Choosing moments to bound the energy of an open chain of 7 sites in the Hubbard model

The seven sites have one orbital each, and the six bonds are 1–2–…–7. The Hamiltonian is H = −Σ tᵢⱼhᵢⱼ + U Σ nᵢ↑nᵢ↓, where hᵢⱼ = Σσ (c†ᵢσ cⱼσ + h.c.) hops along a bond. The hopping tᵢⱼ is 2 on 2–3 and 5–6, and 1 on the other bonds, with U = 6.

E₀ is the lowest energy of this finite lattice model with seven electrons. Which of 10 families of constraints raise a lower bound on it most?

Bounds are rounded outwards (lower ones down, upper ones up), and in the table of candidates, shares between 1.5% and 2% are rounded down. Unless stated otherwise, gaps and percentages come from the printed numbers.

The one-electron levels are ±2.589, ±2.236, ±0.546 and 0, so seven free electrons leave an open shell, with one in the orbital at 0, at a total of −10.74. With the interaction, the best determinant found gives E₀ ≤ −3.8281, and a Lanczos vector of spin 1/2 over 1225 determinants gives E₀ ≤ −4.8603. Their difference, 1.0322, serves as the correlation energy.

A ground state chosen with total Sᶻ = ½ makes the matrix ⟨A†B⟩ positive semidefinite for A, B in any list of operators, and has ⟨A†(Σnᵢ − 7)⟩ = ⟨A†(Sᶻ − ½)⟩ = 0, so the least ⟨H⟩ under these conditions is a lower bound. The first list has 1, cᵢσ, nᵢ, nᵢ↑nᵢ↓, cᵢ↑cᵢ↓, the spins Sᵢ and their adjoints. Averaging over particle–hole conjugation and the symmetry (1↔7, 2↔6, 3↔5) leaves 101 unknown moments, and the bound is −10.7423, which up to rounding is no better than dropping the interaction. No state has the optimal moments found. They make site 2 empty, single and double with probabilities p₀ = 0.000, p₁ = 1.000 and p₂ = 0.000, for which Cauchy–Schwarz limits √(⟨h₁₂⟩² + ⟨h₂₃⟩²) to √(8p₁)(√p₀ + √p₂) = 0.00, yet they have √(1.217² + 1.532²) = 1.96.

At site 2 the equations of motion are
  [c₂↑, H] = −c₁↑ − 2c₃↑ + 6n₂↓c₂↑,
  [n₂↓c₂↑, H] = 6n₂↓c₂↑ − (n₂↓c₁↑ − S⁻₂c₁↓ + c†₁↓c₂↑c₂↓) − 2(n₂↓c₃↑ − S⁻₂c₃↓ + c†₃↓c₂↑c₂↓).
They suggest some of these 10 candidates, each taken together with adjoints, spin-rotated images and i ↔ j:
- Hubbard operators: nᵢ↓cᵢ↑ on the 7 sites
- bond hops: c†ᵢσ cⱼσ′ on the 6 bonds
- spin-dressed electrons: Sᶻᵢcⱼ↑ + S⁻ᵢcⱼ↓ on the 6 bonds
- charge-dressed electrons: nᵢcⱼ↑ on the 6 bonds
- pair-dressed holes: c†ⱼ↓cᵢ↑cᵢ↓ on the 6 bonds
- spin twists: Sᵢ×Sⱼ on the 6 bonds
- spin-dressed Hubbard operators: Sᶻᵢ(nⱼ↓ − ½)cⱼ↑ + S⁻ᵢ(nⱼ↑ − ½)cⱼ↓ on the 6 bonds
- distant pair dressings: c†ₖ↓cᵢ↑cᵢ↓ on the 5 pairs i, k two bonds apart
- three-site operators: the spin-½ parts of c†cc, one factor per site, on the 5 connected triples
- two-site density matrices: ρ ⪰ 0 on the 6 bonds

Each round tries every candidate left. The table gives the share of the remaining gap that it closes, and the best is kept. A row ends when its family is kept. We stop after six rounds. Figures for sets whose bounds aren't printed use unrounded values.

candidate | round 1 | round 2 | round 3 | round 4 | round 5 | round 6
Hubbard operators | 90% | 1% | 54%
bond hops | 92%
spin-dressed electrons | 0% | 17%
charge-dressed electrons | 72% | 0% | 17% | 15% | 37% | 32%
pair-dressed holes | 63% | 0% | 27% | 23% | 32% | 27%
spin twists | 0% | 3% | 6% | 18% | 4% | 8%
spin-dressed Hubbard operators | 0.1% | 0% | 10% | 47% | 43%
distant pair dressings | 1.8% | 0% | 0.5% | 5% | 13% | 13%
three-site operators | 0% | <0.1% | 12% | 49%
two-site density matrices | 54% | 11% | 27% | 10% | 1% | 15%

round | added | moments | largest block | seconds for the kept set | E₀ ≥ | gap/correlation energy
1 | bond hops | 215 | 14 | 0.07 | −5.3110 | 44%
2 | spin-dressed electrons | 271 | 14 | 0.07 | −5.2343 | 36%
3 | Hubbard operators | 325 | 14 | 0.1 | −5.0342 | 17%
4 | three-site operators | 729 | 29 | 0.6 | −4.9487 | 8.6%
5 | spin-dressed Hubbard operators | 976 | 35 | 1.1 | −4.9105 | 4.9%
6 | charge-dressed electrons | 1214 | 41 | 2.0 | −4.8946 | 3.3%

The Hubbard operators work together with the spin-dressed electrons: they raise the bound by 0.003 in round 2, but by 0.2001 in round 3. Once the bond hops are in, the gain from Hubbard operators falls from 5.286 to 0.003. Leaving one family out of the final set multiplies its gap by 1.12 (bond hops), 3.8 (spin-dressed electrons), 3.1 (Hubbard operators), 2.4 (three-site operators), 1.63 (spin-dressed Hubbard operators) and 1.46 (charge-dressed electrons).

Here are some uncertified moments of the optima found, beside the symmetry-averaged trial state's. Some spin correlations are left out.

moment | round 1 | round 2 | round 6 | trial state
⟨n₁↑n₁↓⟩ | 0.031 | 0.032 | 0.023 | 0.022
⟨n₂↑n₂↓⟩ | 0.098 | 0.098 | 0.109 | 0.108
⟨n₃↑n₃↓⟩ | 0.098 | 0.100 | 0.109 | 0.108
⟨n₄↑n₄↓⟩ | 0.046 | 0.052 | 0.044 | 0.042
⟨h₁₂⟩ | 0.694 | 0.683 | 0.559 | 0.541
⟨h₂₃⟩ | 1.372 | 1.383 | 1.448 | 1.456
⟨h₃₄⟩ | 0.717 | 0.702 | 0.572 | 0.535
⟨S₁·S₂⟩ | – | −0.247 | −0.204 | −0.194
⟨S₂·S₃⟩ | – | −0.480 | −0.498 | −0.504
⟨S₃·S₄⟩ | – | −0.224 | −0.194 | −0.180

The mean occupations per one-electron orbital, each rounded on its own, are:

level | round 1 | round 2 | round 6 | trial state
−2.589 | 1.830 | 1.780 | 1.810 | 1.806
−2.236 | 1.812 | 1.800 | 1.797 | 1.793
−0.546 | 1.348 | 1.631 | 1.270 | 1.237
0.000 | 1.000 | 1.000 | 1.000 | 1.000
0.546 | 0.652 | 0.369 | 0.730 | 0.763
2.236 | 0.188 | 0.200 | 0.203 | 0.207
2.589 | 0.170 | 0.220 | 0.190 | 0.194

With the multipliers checked in interval arithmetic, the families kept give −4.8946 ≤ E₀ ≤ −4.8603. For other values of U, here is the bracket with the first list and Hubbard operators, and the share of it that one more family closes.

U | −8 | −2 | 1 | 2 | 4 | 8 | 16
E₀ ≤ | −29.528 | −14.572 | −9.218 | −7.968 | −6.116 | −3.982 | −2.231
E₀ ≥ | −30.845 | −14.898 | −9.324 | −8.247 | −6.630 | −4.584 | −2.692
bond hops | 32% | 14% | 0.5% | 13% | 26% | 21% | 11%
spin-dressed electrons | 24% | 15% | 52% | 58% | 63% | 66% | 68%
charge-dressed electrons | 47% | 27% | 19% | 15% | 15% | 17% | 17%
pair-dressed holes | 39% | 21% | 14% | 12% | 11% | 8% | 6%
spin twists | 0% | 0% | 0% | 0% | 0% | 0% | 0%
spin-dressed Hubbard operators | 6% | 7% | 14% | 17% | 24% | 45% | 71%
distant pair dressings | 22% | 33% | 26% | 18% | 9% | 3% | 0.3%
three-site operators | 6% | 13% | 11% | 11% | 12% | 10% | 5%
two-site density matrices | 41% | 4% | 0% | 0% | 0% | 0.1% | 1%